Bound states of a tree with eleven attractive vertices and three leads

The wires are AB, AC, EH, GI, KM of length 1; BD, CF, DE, DG, HJ, IK, JL of length 2. Half-infinite leads start at I, K and M. A continuous ψ has the energy ∫ψ′² + Σαψ(vertex)², with α = −3/2 at A, B, C, D, E, H, J and K; α = −1 at G and M; α = −1/2 at I; α = 0 at F and L. Count the levels λ = −κ² below the continuum, and bound them.

Bounds on λ and κ are rounded outwards (lower ones down, upper ones up), and for the supersolution κ coth κℓ is rounded down and κ/sinh κℓ up. Percentages and factors come from the printed bounds, and are rounded up.

For given vertex values, named after the vertices, the least energy is approached with ψ linear on the wires and nearly constant on the leads:

A²/2 + F²/2 + G²/2 + I² − J²/2 + L²/2 − 2AB − 2AC − BD − CF − DE − DG − 2EH − 2GI − HJ − IK − JL − 2KM
= (1/2)(F − C)² − (1/2)(C + 2A)² + (5/2)(A − 2B/5)² − (2/5)(B + 5D/4)² + (1/2)(L − J)² − (J + H/2)² + (1/4)(H − 4E)² − 4(E + D/8)² + (11/16)(D − 8G/11)² + (3/22)(G − 22I/3)² − (19/3)(I + 3K/38)² + (3/76)(K − 76M/3)² − (76/3)M².

With six negative squares, there are exactly six negative levels.

Cutting every wire at its midpoint lowers all levels, and forcing ψ = 0 at a vertex's neighbours raises the lowest. Either way, each attractive vertex is left at the centre of a star, whose κ solves one equation.

vertex | cut star | pinned star
A | κ[2 tanh(κ/2)] = 3/2, κ ≤ 1.307 | unbound: Σ1/ℓ = 2 ≥ 3/2
B, C, E, H | κ[tanh(κ/2) + tanh(κ)] = 3/2, κ ≤ 1.133 | unbound: Σ1/ℓ = 3/2 ≥ 3/2
D | κ[3 tanh(κ)] = 3/2, κ ≤ 0.772 | unbound: Σ1/ℓ = 3/2 ≥ 3/2
G | κ[tanh(κ/2) + tanh(κ)] = 1, κ ≤ 0.888 | unbound: Σ1/ℓ = 3/2 ≥ 1
I | κ[1 + tanh(κ/2) + tanh(κ)] = 1/2, κ ≤ 0.336 | unbound: Σ1/ℓ = 3/2 ≥ 1/2
J | κ[2 tanh(κ)] = 3/2, κ ≤ 0.991 | κ[2 coth(2κ)] = 3/2, κ ≥ 0.643
K | κ[1 + tanh(κ/2) + tanh(κ)] = 3/2, κ ≤ 0.752 | unbound: Σ1/ℓ = 3/2 ≥ 3/2
M | κ[1 + tanh(κ/2)] = 1, κ ≤ 0.739 | unbound: Σ1/ℓ = 1 ≥ 1

So −1.71 ≤ λ₁ ≤ −0.413.

For given vertex values, the least energy plus κ²∫ψ² is a quadratic form. Its matrix Q has the diagonal α + κ×(leads) + Σκ coth κℓ and the off-diagonals −κ/sinh κℓ. At κ = 1.14, (κ coth κℓ, κ/sinh κℓ) is (1.399, 0.813) for ℓ = 1; (1.164, 0.236) for ℓ = 2. Rounded down and applied to (116, 92, 93, 13, 10, 19, 3, 9, 1, 3, 1, 1, 1), Q gives

A: 1.298×116 − 0.813×(92 + 93) = 0.163
B: 1.063×92 − 0.813×116 − 0.236×13 = 0.42
C: 1.063×93 − 0.813×116 − 0.236×19 = 0.067
D: 1.992×13 − 0.236×(92 + 10 + 3) = 1.116
E: 1.063×10 − 0.236×13 − 0.813×9 = 0.245
F: 1.164×19 − 0.236×93 = 0.168
G: 1.563×3 − 0.236×13 − 0.813×1 = 0.808
H: 1.063×9 − 0.813×10 − 0.236×3 = 0.729
I: 3.203×1 − 0.813×3 − 0.236×1 = 0.528
J: 0.828×3 − 0.236×(9 + 1) = 0.124
K: 2.203×1 − 0.236×1 − 0.813×1 = 1.154
L: 1.164×1 − 0.236×3 = 0.456
M: 1.539×1 − 0.813×1 = 0.726

Such a positive vector with no negative row (a supersolution) makes Q positive semidefinite, so λ₁ ≥ −1.2996. In general Q has one negative pivot for each level below −κ². Take the pivots from A to M.

At κ = 1.138 they are 1.30, 0.551, 0.081, 1.29, 1.02, 0.140, 1.41, 0.340, 2.72, 0.660, 2.18, 1.08, 1.23, and at 1.137 the negative one is F's −0.0033, so −1.2951 ≤ λ₁ ≤ −1.2927.
At κ = 1.046 they are 1.18, 0.324, −0.771, 1.82, 0.881, 1.15, 1.38, 0.120, 2.45, 0.082, 1.94, 0.235, 1.02, and at 1.045 the negative ones are C's −0.79 and L's −0.057, so −1.0942 ≤ λ₂ ≤ −1.0920.
At κ = 0.726 they are 0.840, −0.522, 1.40, 0.838, 0.326, 0.663, 0.734, −2.47, 1.20, 0.167, 1.09, 0.031, 0.057, and at 0.725 the negative ones are B's −0.52, H's −2.5 and M's −0.0015, so −0.5271 ≤ λ₃ ≤ −0.5256.
At κ = 0.691 they are 0.809, −0.619, 1.19, 0.736, 0.252, 0.576, 0.563, −4.30, 1.00, 0.087, 0.973, −0.818, 0.00070, and at 0.69 the negative ones are B's −0.62, H's −4.4, L's −0.87 and M's −0.0038, so −0.4775 ≤ λ₄ ≤ −0.4761.
At κ = 0.575 they are 0.716, −0.942, 0.725, 0.383, −0.116, 1.11, 1.30, 0.268, −3.23, 0.133, 0.617, −1.16, 0.025, and at 0.574 the negative ones are B's −0.94, E's −0.12, I's −3.8, L's −1.3 and M's −0.0092, so −0.3307 ≤ λ₅ ≤ −0.3294.
At κ = 0.375 they are 0.593, −1.47, 0.286, −0.455, 0.594, 0.183, 0.559, −11.4, −0.113, −0.287, 2.45, 1.29, 0.024, and at 0.374 the negative ones are B's −1.5, D's −0.46, H's −12, I's −0.12, J's −0.29 and M's −0.00075, so −0.14063 ≤ λ₆ ≤ −0.13987.

Against those upper bounds, κ² of the deepest cut stars overstates the binding energies by at most 33%, 18%, a factor of 2.5, a factor of 2.7, a factor of 3.9 and a factor of 7.1, and the supersolution, with κ set just above the numerical ground state's, overstates the first by at most 0.54%.

With R the inverse of the zero-energy form's matrix, changing one α by −1/Rᵥᵥ makes that form singular, and a level passes through zero.

vertex | α | Rᵥᵥ | the count becomes
A | −3/2 | 4/19 | 7 for α < −25/4
B | −3/2 | −45/38 | 5 for α ≥ −59/90 ≈ −0.656
C | −3/2 | −22/19 | 5 for α ≥ −7/11 ≈ −0.636
D | −3/2 | 16/19 | 7 for α < −43/16 ≈ −2.69
E | −3/2 | −9/38 | 5 for α ≥ 49/18 ≈ 2.72
F | 0 | 16/19 | 7 for α < −19/16 ≈ −1.19
G | −1 | −22/19 | 5 for α ≥ −3/22 ≈ −0.136
H | −3/2 | 4/19 | 7 for α < −25/4
I | −1/2 | −3/19 | 5 for α ≥ 35/6 ≈ 5.83
J | −3/2 | −18/19 | 5 for α ≥ −4/9 ≈ −0.444
K | −3/2 | 0 | 6 for every α
L | 0 | 20/19 | 7 for α < −19/20 ≈ −0.950
M | −1 | −3/76 | 5 for α ≥ 73/3